Bounds on the hydrogen-migration energies of HBF⁺

HBF⁺ lies in the yz plane, with z pointing from B to F and H on the +y side. The geometries, and the symmetries whose lowest states are wanted, are (each labelled in its own group):
∠HBF | B–H | B–F | state | configuration
50° | 1.58 Å | 1.33 Å | ¹A′ in Cs | 3a′² 4a′² 5a′² 1a″² 6a′²
70° | 1.38 Å | 1.27 Å | ¹A′ in Cs | 3a′² 4a′² 5a′² 1a″² 6a′²
90° | 1.27 Å | 1.24 Å | ¹A′ in Cs | 3a′² 4a′² 5a′² 1a″² 6a′²
180° | 1.19 Å | 1.22 Å | ¹A₁ in C₂v | 3σ² 4σ² 1π⁴ 5σ²

At each geometry Ĥ is the Coulomb Hamiltonian of 10 electrons (4 more are frozen) in 9 orbitals: the highest occupied orbitals of restricted Hartree–Fock in cc-pVTZ, and the virtual combinations that complete the STO-3G space by largest overlap. Its rounded integrals define a finite-basis problem, not the continuum one. Bound the energy differences, in mEh, from k Lanczos steps on each Hartree–Fock (HF) determinant. Bounds are rounded outwards. Widths are taken from the printed bounds; other table entries, intermediate steps and diagnostics use unrounded values.

As exceptions, Ritz differences, bounds on differences and percentages based on them come from bounds that are already rounded. The percentage after “at least” is rounded down.

Count each spectrum from its own HF energy (−124.456 Eh at 180°), so that the first Lanczos element is a₁ = 0. Later diagonal elements are a_k, and off-diagonal ones b_k. β is the second level rounded down, proved by an untimed Cholesky factorization of the whole matrix with its lowest state lifted. Percentages are the largest uncertified weights of excitations.
∠HBF | HF energy | states | second level | β | largest part of b₁² | b₁ | a₂ | b₂
50° | 206.05521 | 2744 | 81% 6a′ → 7a′ | 124 | 9.6% 5a′² → 7a′² | 357.18 | 2101.83 | 1302.59
70° | 183.70564 | 2744 | 81% 6a′ → 7a′ | 130 | 7.7% 6a′² → 7a′² | 373.09 | 2154.67 | 1370.82
90° | 120.62882 | 2744 | 81% 6a′ → 7a′ | 170 | 6.9% 5a′ 1a″ → 7a′ 2a″ | 371.18 | 2267.41 | 1333.47
180° | 0 | 1436 | 91% 1π → 2π | 402 | 18% 1π² → 2π² | 366.19 | 2474.47 | 1237.96

The lowest Ritz value U is an upper bound, and Temple's U − σ²/(β − U) a lower one. Lehmann's, the best from the same moments, is the lowest level after adding the diagonal element that makes β an eigenvalue. Take k = 2. At 180°, U = 2474.47/2 − √(2474.47²/4 + 366.19²) ≈ −53.05, with the residual σ = 1237.96×53.05/√(366.19² + 53.05²) = 177.49, so Temple gives −53.05 − 177.49²/455.05 ≈ −122.3. Lehmann's extra element is 402 + 1237.96²/(2474.47 − 402 + 366.19²/402) = 1039.0, which gives −107.7. At 50°, U = 2101.83/2 − √(2101.83²/4 + 357.18²) ≈ −59.04, with the residual σ = 1302.59×59.04/√(357.18² + 59.04²) = 212.43, so Temple gives −59.04 − 212.43²/183.04 ≈ −305.6. Lehmann's extra element is 124 + 1302.59²/(2101.83 − 124 + 357.18²/124) = 688.3, which gives −243.4.

To enclose the difference between 50° and 180° (uncertified, 184.2), start from that of the HF energies, add a bound on the first one's correlation energy, and subtract the opposite bound on the second's. The correlation energies shown use Lehmann's bound:
k | ms | correlation, 180° | correlation, 50° | Ritz difference (no bound) | Temple | Lehmann | width/difference
1 | 9 | [−333.6, 0] | [−1028.9, 0] | 206.1 | [−822.9, 539.7] | [−822.9, 539.7] | 7.4
2 | 18 | [−107.7, −53.0] | [−243.4, −59.0] | 200.1 | [−46.6, 269.4] | [15.6, 254.8] | 1.3
3 | 28 | [−78.2, −61.7] | [−145.9, −74.2] | 193.56 | [64.4, 219.3] | [121.8, 210.1] | 0.48
4 | 38 | [−70.7, −64.4] | [−115.9, −81.1] | 189.36 | [112.3, 200.7] | [154.5, 195.7] | 0.22
6 | 57 | [−67.6, −66.1] | [−96.9, −86.4] | 185.76 | [157.6, 189.7] | [175.2, 187.3] | 0.066
8 | 77 | [−67.07, −66.63] | [−91.5, −87.8] | 184.89 | [174.28, 186.55] | [181.18, 185.33] | 0.023
10 | 95 | [−66.91, −66.78] | [−89.5, −88.3] | 184.54 | [181.63, 184.88] | [183.33, 184.67] | 0.0073
12 | 110 | [−66.850, −66.820] | [−88.95, −88.58] | 184.30 | [183.245, 184.374] | [183.925, 184.326] | 0.0022

Against the uncertified −66.83 and −88.71, the printed upper bounds at k = 4 are off by 2.43 and 7.61, which cancel to 5.18 in their difference. In the enclosure they add, along with Lehmann's 3.87 and 27.19, to 41.1 before its own rounding. The first row to prove that 50° lies above 180° is k = 2. Correlation within this space lowers the difference by at least 10%.

∠HBF | largest weights (uncertified) | correlation, k = 12 | above 180° | kJ/mol | CCSD(T), kJ/mol
50° | 91% RHF and 1.7% 6a′² → 7a′² | [−88.95, −88.58] | [183.925, 184.326] | [482.8, 484.0] | 463.7
70° | 90% RHF and 4.1% 6a′² → 7a′² | [−96.93, −96.40] | [153.595, 154.156] | [403.2, 404.8] | 389.8
90° | 92% RHF and 2.0% 6a′² → 7a′² | [−84.98, −84.68] | [102.468, 102.799] | [269.02, 269.90] | 263.7
180° | 96% RHF | [−66.850, −66.820] | 0 | 0 | 0

No other symmetry of the same spin in this space falls below these bounds. So in this model any path from 180° through the 50° geometry climbs at least 482.8 kJ/mol; other paths are not bounded. The last column, uncertified, correlates the valence electrons in all of cc-pVTZ. It puts 50° 4.1% below the middle of its interval.